Choosing moments to bound the energy of a C₁₀H₁₀ hydrocarbon with one pentagon in the extended Hubbard model

The molecule is C₁₀H₁₀, with the SMILES C=CC=C1C=CC(C=C)=C1. Its 10 carbons, numbered in that order, have one π orbital each, and the 10 bonds are 1–2–…–9, 4–10 and 7–10. The Hamiltonian is H = −Σ tᵢⱼhᵢⱼ + U Σ nᵢ↑nᵢ↓ + V Σ (nᵢ − 1)(nⱼ − 1), where hᵢⱼ = Σσ (c†ᵢσ cⱼσ + h.c.) hops along a bond. The hopping tᵢⱼ is 0.9 on 2–3, 4–5, 4–10, 6–7 and 7–8, and 1.1 on the other bonds, with U = 4 and V = 1 on the bonds.

E₀ is the lowest energy of this finite lattice model with 10 π electrons. Which of 10 families of constraints raise a lower bound on it most?

Bounds are rounded outwards (lower ones down, upper ones up), and in the table of candidates, shares between 1.5% and 2% are rounded down. Unless stated otherwise, gaps and percentages come from the printed numbers.

The Hückel levels are −2.218, −1.619, −1.226, −0.766, −0.595, 0.269, 0.995, 1.294, 1.873 and 1.992, so 10 free electrons close a shell below a gap of 0.864, at a total of −12.85. With the interaction, the best determinant found, which breaks spin symmetry with |n↑ − n↓| up to 0.72, gives E₀ ≤ −5.6121, and a Lanczos vector of spin 0 over 63,504 determinants gives E₀ ≤ −7.0229. Their difference, 1.4108, serves as the correlation energy.

A ground state makes the matrix ⟨A†B⟩ positive semidefinite for A, B in any list of operators, and has ⟨A†(Σnᵢ − 10)⟩ = 0, so the least ⟨H⟩ under these conditions is a lower bound. The first list has 1, cᵢσ, nᵢ, nᵢ↑nᵢ↓, cᵢ↑cᵢ↓, the spins Sᵢ and their adjoints. Averaging over spin rotations leaves 335 unknown moments, and the bound is −12.7496. No state has the optimal moments found. They make atom 2 empty, single and double with probabilities p₀ = 0.000, p₁ = 1.000 and p₂ = 0.000, for which Cauchy–Schwarz limits √(⟨h₁₂⟩² + ⟨h₂₃⟩²) to √(8p₁)(√p₀ + √p₂) = 0.00, yet they have √(1.804² + 0.844²) = 1.99.

At atom 4 the equations of motion are
  [c₄↑, H] = −1.1c₃↑ − 0.9c₅↑ − 0.9c₁₀↑ + 4n₄↓c₄↑ + φc₄↑,
  [n₄↓c₄↑, H] = 4n₄↓c₄↑ + φn₄↓c₄↑ − 1.1(n₄↓c₃↑ − S⁻₄c₃↓ + c†₃↓c₄↑c₄↓) − 0.9(n₄↓c₅↑ − S⁻₄c₅↓ + c†₅↓c₄↑c₄↓) − 0.9(n₄↓c₁₀↑ − S⁻₄c₁₀↓ + c†₁₀↓c₄↑c₄↓),
where φ = (n₃ − 1) + (n₅ − 1) + (n₁₀ − 1) is the potential of the other atoms.
They suggest some of these 10 candidates, each taken together with adjoints, spin-rotated images and i ↔ j:
- Hubbard operators: nᵢ↓cᵢ↑ on the 10 atoms
- bond hops: c†ᵢσ cⱼσ′ on the 10 bonds
- bond pairs: cᵢσ cⱼσ′ on the 10 bonds
- spin-dressed electrons: Sᶻᵢcⱼ↑ + S⁻ᵢcⱼ↓ on the 10 bonds
- charge-dressed electrons: nᵢcⱼ↑ on the 10 bonds
- electron triples: cᵢ↑cᵢ↓cⱼ↑ on the 10 bonds
- distant spin dressings: Sᶻᵢcₖ↑ + S⁻ᵢcₖ↓ on the 12 pairs i, k two bonds apart
- distant pair dressings: c†ₖ↓cᵢ↑cᵢ↓ on the 12 pairs i, k two bonds apart
- two-site density matrices: ρ ⪰ 0 on the 10 bonds
- stationarity conditions: ⟨[H, A†B]⟩ = 0, true of any eigenstate, for A and B of the form cᵢ↑ or nᵢ↓cᵢ↑

Each round tries every candidate left. The table gives the share of the remaining gap that it closes, and the best is kept. A row ends when its family is kept. We stop after six rounds. Figures for sets whose bounds aren't printed use unrounded values.

candidate | round 1 | round 2 | round 3 | round 4 | round 5 | round 6
Hubbard operators | 69% | 14% | 21% | 13%
bond hops | 85%
bond pairs | 49% | 10% | 26%
spin-dressed electrons | 0% | 28%
charge-dressed electrons | 59% | 3% | 10% | 8% | 28%
electron triples | 0% | 2% | 3% | 0.2% | 0.1% | 0%
distant spin dressings | 0% | 0.3% | 3% | 9% | 18% | 30%
distant pair dressings | 1.6% | 0% | 0.5% | 2% | 7% | 8%
two-site density matrices | 37% | 2% | 9% | 1.5% | 1% | 0.2%
stationarity conditions | 0% | 0.1% | 0.1% | 0.1% | 0.1% | 8%

round | added | moments | largest block | seconds for the kept set | E₀ ≥ | gap/correlation energy
1 | bond hops | 763 | 40 | 1.1 | −7.8583 | 59%
2 | spin-dressed electrons | 1065 | 40 | 1.3 | −7.6229 | 43%
3 | bond pairs | 1211 | 40 | 1.8 | −7.4695 | 32%
4 | Hubbard operators | 1476 | 40 | 3.0 | −7.4119 | 28%
5 | charge-dressed electrons | 2204 | 60 | 8.8 | −7.3022 | 20%
6 | distant spin dressings | 3370 | 84 | 25 | −7.2174 | 14%

The spin-dressed electrons work together with the bond hops: they raise the bound by under 0.001 in round 1, but by 0.2354 in round 2. Once the bond hops are in, the gain from Hubbard operators falls from 3.974 to 0.115. Leaving one family out of the final set multiplies its gap by 1.14 (bond hops), 2.0 (spin-dressed electrons), 1.04 (bond pairs), 1.85 (Hubbard operators), 1.64 (charge-dressed electrons) and 1.44 (distant spin dressings).

Here are some uncertified moments of the optima found, beside the trial state's. Some spin correlations are left out.

moment | round 1 | round 2 | round 6 | trial state
⟨n₁⟩ | 0.996 | 0.982 | 0.992 | 0.992
⟨n₂⟩ | 0.999 | 0.994 | 0.999 | 0.999
⟨n₃⟩ | 0.992 | 0.971 | 0.976 | 0.974
⟨n₄⟩ | 1.005 | 0.999 | 0.990 | 0.986
⟨n₅⟩ | 1.002 | 1.017 | 1.015 | 1.019
⟨n₁↑n₁↓⟩ | 0.102 | 0.095 | 0.102 | 0.106
⟨n₂↑n₂↓⟩ | 0.121 | 0.120 | 0.128 | 0.128
⟨n₃↑n₃↓⟩ | 0.108 | 0.106 | 0.115 | 0.118
⟨n₄↑n₄↓⟩ | 0.138 | 0.135 | 0.143 | 0.138
⟨n₅↑n₅↓⟩ | 0.122 | 0.133 | 0.137 | 0.139
⟨h₁₂⟩ | 1.459 | 1.477 | 1.505 | 1.571
⟨h₂₃⟩ | 0.845 | 0.796 | 0.709 | 0.603
⟨h₃₄⟩ | 1.244 | 1.300 | 1.362 | 1.460
⟨h₄₅⟩ | 0.920 | 0.783 | 0.630 | 0.545
⟨h₄,₁₀⟩ | 0.955 | 0.821 | 0.688 | 0.570
⟨S₁·S₂⟩ | – | −0.474 | −0.496 | −0.527
⟨S₂·S₃⟩ | – | −0.155 | −0.143 | −0.097
⟨S₃·S₄⟩ | – | −0.357 | −0.398 | −0.442
⟨S₄·S₅⟩ | – | −0.118 | −0.095 | −0.064

The mean occupations per one-electron orbital, each rounded on its own, are:

level | round 1 | round 2 | round 6 | trial state
−2.218 | 1.968 | 1.919 | 1.911 | 1.904
−1.619 | 1.921 | 1.886 | 1.868 | 1.862
−1.226 | 1.888 | 1.865 | 1.837 | 1.825
−0.766 | 1.766 | 1.800 | 1.738 | 1.752
−0.595 | 1.662 | 1.736 | 1.698 | 1.750
0.269 | 0.446 | 0.324 | 0.391 | 0.324
0.995 | 0.103 | 0.147 | 0.182 | 0.186
1.294 | 0.111 | 0.132 | 0.159 | 0.170
1.873 | 0.069 | 0.096 | 0.113 | 0.118
1.992 | 0.065 | 0.094 | 0.104 | 0.109

With the multipliers checked in interval arithmetic, the families kept give −7.2174 ≤ E₀ ≤ −7.0229. For other values of V, here is the bracket with the first list and Hubbard operators, and the share of it that one more family closes.

V | 0 | 0.5 | 2 | 4
E₀ ≤ | −5.970 | −6.454 | −8.585 | −16.933
E₀ ≥ | −6.771 | −7.671 | −11.990 | −23.048
bond hops | 4% | 40% | 76% | 58%
bond pairs | 0% | 0% | 0.1% | 0.2%
spin-dressed electrons | 62% | 34% | 4% | 3%
charge-dressed electrons | 21% | 50% | 73% | 53%
electron triples | 0% | 3% | 7% | 8%
distant spin dressings | 32% | 20% | 3% | 2%
distant pair dressings | 3% | 12% | 5% | 6%
two-site density matrices | 0% | 3% | 7% | 8%
stationarity conditions | 0% | 0% | 0% | 0%